Temple and Schur bounds for Ni₄ as an open chain of 4

All 4 sites are Ni²⁺ (s = 1). H = Σ J Sᵢ·Sⱼ over 3 bonds (model values, cm⁻¹):
J = 12 on 1–2
J = 10 on 3–4
J = 4 on 2–3
Bound E(S), the lowest energy of total spin S, and find the ground state's spin.

Bounds are rounded outwards (lower ones down, upper ones up), and the squared elements w and the terms of Schur's sum are rounded up. Errors and differences come from the printed numbers.

With S(…) summing spins, H is H₀ = 12 S₁·S₂ + 10 S₃·S₄ plus V = 4 S₂·S₃. If S(1,2) and S(3,4) have spins a and b, H₀ has Kambe's levels ε = 6 a(a+1) + 5 b(b+1) − 44. Also 4 S₂·S₃ ≥ −4×1×(1 + 1) = −8.

By Weyl, a sector's nth level is at least its nth ε − 8; ρ is this bound for n = 2. Its first Kambe state has ⟨H⟩ = η ≥ E, where each bond of V adds J × projection factors × the dot product of the groups it joins. V's squared elements w to other states follow from 6j symbols, and only nonzero ones are listed. Temple gives E ≥ η − Σw/(ρ − η) if η < ρ. The Schur complement gives E ≥ L if L < ρ and Σ w/(ε − 8 − L) ≤ η − L.

S = 0, 3 multiplets: (a, b) = (0, 0) at ε = −44, (1, 1) at −22, (2, 2) at 22.
  η = −44 + 0 = −44, and ρ = −30.
  To (1, 1) at −22: w = 4²×4/3 < 21.34
  Temple: E ≥ −44 − 21.34/14 ≥ −45.53.
  Schur: L = −45.39 works, as 21.34/15.39 ≤ 1.387 ≤ 1.39.

S = 1, 6 multiplets: (a, b) = (0, 1) at ε = −34, (1, 0) at −32, (1, 1) at −22, (1, 2) at −2, …
  η = −34 + 0 = −34, and ρ = −40.
  To (1, 0) at −32: w = 4²×4/9 < 7.112
  To (1, 1) at −22: w = 4²×1/3 < 5.334
  To (1, 2) at −2: w = 4²×5/9 < 8.889
  Temple fails, as η ≥ ρ.
  Schur: L = −41.12 works, as 7.112/1.12 + 5.334/11.12 + 8.889/31.12 ≤ 6.35 + 0.48 + 0.286 = 7.116 ≤ 7.12.

Diagonalization certifies −45.02020 ≤ E(0) ≤ −45.02019. Errors from that upper end, relative to η − E ≈ −44 + 45.02019 = 1.02019, with Schur and Ritz keeping the lowest Kambe states exactly:
  Weyl: ≥ −52 (684%)
  Temple: ≥ −45.53 (50%)
  1 state: ≥ −45.39 (36%), ≤ −44 (100%)
  2 states: ≥ −45.02038 (0.019%), ≤ −45.0151 (0.50%)

For other spins Weyl gives E(2) ≥ −30 from (1, 1), E(3) ≥ −10 from (1, 2), E(4) ≥ 14 from (2, 2). So S = 0 is lowest, by between −41.12 + 45.02019 = 3.90019 and −34 + 45.0202 = 11.0202 cm⁻¹.